A moment bootstrap for the Hubbard model with exchange on the square lattice with diagonal bonds at n = 1

Spin-½ electrons move on an infinite two-dimensional lattice. The bond vectors, in the lattice basis, are of two types:
  α (sides): (1,0), (0,1), with t = 1, J = 1
  β (diagonals): (1,1), (1,−1), with t = 0.25, J = 0.06
Each site has eight bonds.

  H = Σ_bonds [−t T_ij + J S_i·S_j] + Σ_sites U d_i,

with T_ij = Σ_σ (c†_iσ c_jσ + h.c.), n_i = n_i↑ + n_i↓, d_i = n_i↑ n_i↓ and S_i the spin at i. Here U = 12. There is n = 1 electron per site, and e is the ground-state energy per site. Which families of operators raise the lower bound on e most?

Bounds on e are rounded outwards (lower ones down, upper ones up). Gaps and percentages come from the rounded bounds.

For any operators O_a, the matrix ⟨O_a† O_b⟩ is positive semidefinite. The expectation values (moments) of a ground state averaged over the symmetries of H obey this. So the least energy of all symmetric moments that do, and that have the given density, is a lower bound, which a sum of squares certifies. Sites are named by position, so 10 is the site at (1,0). The equation of motion
  [c↑(11), H] = −0.25 [c↑(00) + c↑(02) + c↑(20) + c↑(22)] − [c↑(01) + c↑(10) + c↑(12) + c↑(21)] + 12 n↓(11) c↑(11) + 0.03([S(00) + S(02) + S(20) + S(22)]·σ c(11))↑ + 0.5([S(01) + S(10) + S(12) + S(21)]·σ c(11))↑
suggests which O to try, with σ the Pauli matrices.

Positive density matrices on single bonds, kept throughout, give e ≥ −4.0722. At that optimum the amplitudes g = ⟨c†_i↑ c_j↑⟩ around a site have Σg² = 8 × 0.3983² ≈ 1.269, above Pauli's limit ⟨n↑⟩(1 − ⟨n↑⟩) = 0.500 × 0.500 ≈ 0.250. Operators are taken from windows: those of radius 0 and 1, counted in bonds, around the sites 00 01 02 10 11 hold 5 and 19 sites. Taking as O every c_i and c†_i in the largest window gives −2.9856. That optimum has Σg² = 4 × 0.209² + 4 × 0.036² ≈ 0.180. The site is empty, spin up, spin down or doubly occupied with probabilities 0.023, 0.477, 0.477 and 0.023, for which Cauchy–Schwarz allows 0.477(√0.023 + √0.023)² ≈ 0.044, so no state has these moments. Adding b_iσ = (2n_i,−σ − 1)c_iσ gives −2.0592.

Upper bounds come from trial states. Uncorrelated sites, filled at random so as to minimize just the on-site terms, have energy 0. A Hartree–Fock state in a doubled cell (local spins up to 0.48, hardly any net spin) gives e ≤ −0.7657. Separate strips holding 3/4 of the bonds, in matrix-product states of bond dimension 120, give e ≤ −0.8668. A gap is the distance from a lower bound to −0.8668, relative to the energy 0.8668 gained over the uncorrelated sites.

Each round now tries every remaining family and keeps the best. One-site operators fill the window of radius 1, and the others that of radius 0, which has 8 bonds. Here a pair i, j is a bond; a triple i, j, k is any three connected sites; l is two bonds from i; ñ_i = n_i − 1. Adjoints and all spin components are included. The 4-site ρ is the density matrix of the sites 00 01 10 11. A ground state also has ⟨[H, O]⟩ = 0, which is tried for number-conserving O of low degree whose equation needs no new moments. Trials above a size limit were skipped. Each entry is the rise of the rounded lower bound, in percent of the distance 1.1924 from −2.0592 to the upper bound, and 0 stands for anything under 0.05.
family | new moments at first | round 1 | round 2 | round 3 | round 4 | round 5 | round 6
{n_i, n_i², S_i, c†_i c_j} | 132 | 53.7 | 0 | 0 | 0.1 | 0.1 | kept
{c_i c_i, c_i c_j} | 53 | 10.2 | 0 | 0 | 0 | 0 | 0
ñ_i c_j | 103 | 0.7 | 0.3 | 0.1 | 0 | 0 | 0
S_i c_j | 119 | 73.4 | kept | kept | kept | kept | kept
c†_i c_j c_j | 108 | 0.1 | 0.3 | 0.1 | 0.1 | 0.1 | 0.1
S_i S_j | 20 | 52.0 | 0 | 0 | 0 | 0 | 3.8
S_i b_j | 119 | 69.9 | 2.1 | kept | kept | kept | kept
c†_i c_j c_k | 814 | 47.8 | 1.3 | 0.8 | 0.2 | 0.1 | not tried
S_i c_l | 68 | 0.1 | 1.7 | 1.1 | kept | kept | kept
4-site ρ | 157 | 49.9 | 0.1 | 0.6 | 0.3 | kept | kept
⟨[H, O]⟩ = 0 | 0 | no equations | no equations | no equations | no equations | no equations | 0
Once {n_i, n_i², S_i, c†_i c_j} is in, the gain from S_i S_j grows from 0% to 3.8%. Once S_i c_j is in, the gain from S_i c_l grows from 0.1% to 1.7%. Most of what S_i b_j offered in round 1 is also supplied by S_i c_j. Most of what {n_i, n_i², S_i, c†_i c_j} offered in round 1 is also supplied by S_i c_j.

In the ladder each row adds to those above it. The last columns are some uncertified means at one optimum. Sums and limits use their unrounded values.
added | moments | largest matrix | seconds for this solve alone | lower bound | gap | d_i | T_ij on α | S_i·S_j on α | T_ij on β | S_i·S_j on β | Σg² | its Cauchy–Schwarz limit
bonds only | 18 | 4 | <0.1 | −4.0722 | 370% | 0.099 | 1.593 | −0.602 | 1.593 | −0.602 | 1.269 | 0.159
c_i | 29 | 19 | <0.1 | −2.9856 | 244% | 0.023 | 0.836 | −0.716 | 0.142 | −0.716 | 0.180 | 0.044
b_i | 51 | 38 | <0.1 | −2.0592 | 138% | 0.025 | 0.417 | −0.712 | 0.031 | −0.681 | 0.044 | 0.047
S_i c_j | 170 | 54 | 0.2 | −1.1838 | 37% | 0.025 | 0.377 | −0.373 | 0.019 | 0.201 | 0.036 | 0.048
S_i b_j | 337 | 70 | 0.4 | −1.1593 | 34% | 0.025 | 0.361 | −0.374 | 0.021 | 0.198 | 0.033 | 0.047
S_i c_l | 420 | 74 | 0.6 | −1.1467 | 32% | 0.024 | 0.353 | −0.373 | 0.009 | 0.217 | 0.031 | 0.045
4-site ρ | 550 | 74 | 1 | −1.1427 | 32% | 0.024 | 0.352 | −0.373 | 0.010 | 0.217 | 0.031 | 0.046
{n_i, n_i², S_i, c†_i c_j} | 646 | 74 | 1 | −1.1412 | 32% | 0.024 | 0.353 | −0.371 | 0.012 | 0.208 | 0.031 | 0.046
S_i S_j | 682 | 74 | 1 | −1.0961 | 26% | 0.027 | 0.372 | −0.340 | 0.022 | 0.187 | 0.035 | 0.050
all the others at once | 1887 | 160 | 15 | −1.0905 | 26% | 0.025 | 0.358 | −0.341 | 0.018 | 0.188 | 0.032 | 0.047
A spin with eight neighbours has Σ_j S_i·S_j ≥ −2.5. In the row 'b_i', a site holds a spin with probability 0.951, which allows −2.378, yet the sum is −5.571. The later rows respect this to 0.01.

From the bound −1.0961 after round 6, leaving out c_i costs 0.1185; b_i costs 0.1090; {n_i, n_i², S_i, c†_i c_j} costs 0.0466; S_i S_j costs 0.0451; S_i c_j costs 0.0434; S_i b_j costs 0.0381; S_i c_l costs 0.0040; 4-site ρ costs 0.0031.

The gap 0.2237 of the best bound splits among the terms of H by the difference of their uncertified means:
term | coefficient per site | mean in the bound | in the best trial state | part of the gap
d_i | 12 | 0.0245 | 0.0188 | −0.0684
T_ij on α bonds | −2 | 0.3578 | 0.2701 | 0.1754
S_i·S_j on α bonds | 2 | −0.3414 | −0.2827 | 0.1174
T_ij on β bonds | −0.5 | 0.0177 | 0.0036 | 0.0071
S_i·S_j on β bonds | 0.12 | 0.1876 | 0.1235 | −0.0077
These approximate parts add up to 0.2238.

Result: −1.0905 ≤ e ≤ −0.8668, a gap of 26%. The best mean-field energy found, −0.7657, is too high by 0.1011 to 0.3248.